Solvable potentials from below for a quartic-plus-sextic potential on the line

(a) A particle on the line has H = −d²/dx² + V with V = 2x⁶ − 2x⁴ (ħ²/2m = 1). E₀ < E₁ < … are its levels among odd states. Bound the first levels from below, each by its own solvable potential, and enclose the spacing E₁ − E₀.
(b) As in (a), with V = 4x⁶ − 2x⁴.
(c) As in (a), with V = 9x⁶ − 2x⁴.

Bounds are rounded outwards (lower ones down, upper ones up). Percentages and bounds on E₁ − E₀ come from the rounded numbers as printed.

(a) Writing ψ = xf(|x|) makes f a radial function in 3 dimensions, with ∇²f = f″ + 2f′/x and weight x². Below, x stands for |x|.

By the min–max principle, V ≥ V₀ + C everywhere puts each level at least C above the matching level of V₀. The best V₀ can differ for each n.

Level n = 0. The harmonic potential V₀ = 9x²/4 has levels eₙ = (3/2)(4n + 3). Since
  V − V₀ + 7/3 = 2x⁶ − 2x⁴ − 9x²/4 + 7/3 = 2x²(x² − 1)² + 2(x² − 17/16)² + 29/384 ≥ 0
min–max gives E₀ ≥ 9/2 − 7/3 = 13/6.

Level n = 1. The harmonic potential V₀ = 4x² has levels eₙ = 2(4n + 3). Since
  V − V₀ + 9/2 = 2x⁶ − 2x⁴ − 4x² + 9/2 = 2x²(x² − 1)² + 2(x² − 3/2)² ≥ 0
min–max gives E₁ ≥ 14 − 9/2 = 19/2.

Level n = 2. The harmonic potential V₀ = 9x² has levels eₙ = 3(4n + 3). Since
  V − V₀ + 57/5 = 2x⁶ − 2x⁴ − 9x² + 57/5 = 2x²(x² − 3/2)² + 4(x² − 27/16)² + 3/320 ≥ 0
min–max gives E₂ ≥ 33 − 57/5 = 108/5.

Upper bounds. The eigenvalues of H on any two-dimensional subspace, its Ritz values, lie above E₀ and E₁ in turn. Take φ = e^(−3x²/2) and the orthogonal χ = (x² − 1/2)φ. Matrix elements are taken as (g, Hh) = ∫(g′h′ + Vgh). Averaging over the normalized φ², ⟨xⁿ⁺²⟩/⟨xⁿ⟩ = (n + 3)/6, so ⟨x²⟩ = 1/2, ⟨x⁴⟩ = 5/12, ⟨x⁶⟩ = 35/72, ⟨x⁸⟩ = 35/48 and ⟨x¹⁰⟩ = 385/288. Then
  (φ, Hφ) = ⟨2x⁶ − 2x⁴ + 9x²⟩ = 35/36 − 5/6 + 9/2 = 167/36
  (φ, Hχ) = ⟨2x⁸ − 3x⁶ + 10x⁴ − 21x²/2⟩ = 35/24 − 35/24 + 25/6 − 21/4 = −13/12
  (χ, Hχ) = ⟨2x¹⁰ − 4x⁸ + 23x⁶/2 − 43x⁴/2 + 49x²/4⟩ = 385/144 − 35/12 + 805/144 − 215/24 + 49/8 = 181/72
  ‖χ‖² = ⟨x⁴ − x² + 1/4⟩ = 5/12 − 1/2 + 1/4 = 1/6
The Ritz values solve (E − 167/36)(E − 181/12) = 169/24, so E₀ ≤ 355/36 − √((47/9)² + 169/24) < 4.1 and E₁ ≤ 355/36 + √((47/9)² + 169/24) < 15.8.

So 2.1 ≤ E₀ ≤ 4.1 and 9.5 ≤ E₁ ≤ 15.8, which gives 5.4 ≤ E₁ − E₀ ≤ 13.7. Numerically (not certified) the levels are 3.85, 14.85 and 30.37, so the lower bounds 2.1, 9.5 and 21.6 miss by 16%, 49% and 80% of the first spacing.

(b) Level n = 0. The harmonic potential V₀ = 4x² has levels eₙ = 2(4n + 3). Since
  V − V₀ + 5/2 = 4x⁶ − 2x⁴ − 4x² + 5/2 = 4x²(x² − 3/4)² + 4(x² − 25/32)² + 15/256 ≥ 0
min–max gives E₀ ≥ 6 − 5/2 = 7/2.

Level n = 1. The harmonic potential V₀ = 9x² has levels eₙ = 3(4n + 3). Since
  V − V₀ + 57/8 = 4x⁶ − 2x⁴ − 9x² + 57/8 = (x² − 1)²(4x² + 4) + 2(x² − 5/4)² ≥ 0
min–max gives E₁ ≥ 21 − 57/8 = 111/8.

Level n = 2. The harmonic potential V₀ = 16x² has levels eₙ = 4(4n + 3). Since
  V − V₀ + 31/2 = 4x⁶ − 2x⁴ − 16x² + 31/2 = (x² − 4/3)²(4x² + 26/3) + 5/54 ≥ 0
min–max gives E₂ ≥ 44 − 31/2 = 57/2.

Upper bounds. Take φ = e^(−2x²) and the orthogonal χ = (x² − 3/8)φ. Averaging over the normalized φ², ⟨xⁿ⁺²⟩/⟨xⁿ⟩ = (n + 3)/8, so ⟨x²⟩ = 3/8, ⟨x⁴⟩ = 15/64, ⟨x⁶⟩ = 105/512, ⟨x⁸⟩ = 945/4096 and ⟨x¹⁰⟩ = 10395/32768. Then
  (φ, Hφ) = ⟨4x⁶ − 2x⁴ + 16x²⟩ = 105/128 − 15/32 + 6 = 813/128
  (φ, Hχ) = ⟨4x⁸ − 7x⁶/2 + 67x⁴/4 − 14x²⟩ = 945/1024 − 735/1024 + 1005/256 − 21/4 = −573/512
  (χ, Hχ) = ⟨4x¹⁰ − 5x⁸ + 289x⁶/16 − 905x⁴/32 + 49x²/4⟩ = 10395/8192 − 4725/4096 + 30345/8192 − 13575/2048 + 147/32 = 7311/4096
  ‖χ‖² = ⟨x⁴ − 3x²/4 + 9/64⟩ = 15/64 − 9/32 + 9/64 = 3/32
The Ritz values solve (E − 813/128)(E − 2437/128) = 109443/8192, so E₀ ≤ 1625/128 − √((203/32)² + 109443/8192) < 5.4 and E₁ ≤ 1625/128 + √((203/32)² + 109443/8192) < 20.1.

So 3.5 ≤ E₀ ≤ 5.4 and 13.8 ≤ E₁ ≤ 20.1, which gives 8.4 ≤ E₁ − E₀ ≤ 16.6. Numerically (not certified) the levels are 5.28, 19.15 and 38.38, so the lower bounds 3.5, 13.8 and 28.5 miss by 13%, 39% and 71% of the first spacing.

(c) Level n = 0. The harmonic potential V₀ = 9x² has levels eₙ = 3(4n + 3). Since
  V − V₀ + 17/4 = 9x⁶ − 2x⁴ − 9x² + 17/4 = (x² − 2/3)²(9x² + 9) + (x² − 1/2)² ≥ 0
min–max gives E₀ ≥ 9 − 17/4 = 19/4.

Level n = 1. The harmonic potential V₀ = 16x² has levels eₙ = 4(4n + 3). Since
  V − V₀ + 10 = 9x⁶ − 2x⁴ − 16x² + 10 = 9x²(x² − 2/3)² + 10(x² − 1)² ≥ 0
min–max gives E₁ ≥ 28 − 10 = 18.

Level n = 2. The harmonic potential V₀ = 25x² has levels eₙ = 5(4n + 3). Since
  V − V₀ + 145/8 = 9x⁶ − 2x⁴ − 25x² + 145/8 = (x² − 1)²(9x² + 8) + 8(x² − 9/8)² ≥ 0
min–max gives E₂ ≥ 55 − 145/8 = 295/8.

Upper bounds. Take φ = e^(−5x²/2) and the orthogonal χ = (x² − 3/10)φ. Averaging over the normalized φ², ⟨xⁿ⁺²⟩/⟨xⁿ⟩ = (n + 3)/10, so ⟨x²⟩ = 3/10, ⟨x⁴⟩ = 3/20, ⟨x⁶⟩ = 21/200, ⟨x⁸⟩ = 189/2000 and ⟨x¹⁰⟩ = 2079/20000. Then
  (φ, Hφ) = ⟨9x⁶ − 2x⁴ + 25x²⟩ = 189/200 − 3/10 + 15/2 = 1629/200
  (φ, Hχ) = ⟨9x⁸ − 47x⁶/10 + 128x⁴/5 − 35x²/2⟩ = 1701/2000 − 987/2000 + 96/25 − 21/4 = −1053/1000
  (χ, Hχ) = ⟨9x¹⁰ − 37x⁸/5 + 2701x⁶/100 − 1759x⁴/50 + 49x²/4⟩ = 18711/20000 − 6993/10000 + 56721/20000 − 5277/1000 + 147/40 = 14703/10000
  ‖χ‖² = ⟨x⁴ − 3x²/5 + 9/100⟩ = 3/20 − 9/50 + 9/100 = 3/50
The Ritz values solve (E − 1629/200)(E − 4901/200) = 369603/20000, so E₀ ≤ 653/40 − √((409/50)² + 369603/20000) < 7.1 and E₁ ≤ 653/40 + √((409/50)² + 369603/20000) < 25.6.

So 4.7 ≤ E₀ ≤ 7.1 and 18.0 ≤ E₁ ≤ 25.6, which gives 10.9 ≤ E₁ − E₀ ≤ 20.9. Numerically (not certified) the levels are 6.97, 24.59 and 48.75, so the lower bounds 4.7, 18.0 and 36.8 miss by 13%, 37% and 68% of the first spacing.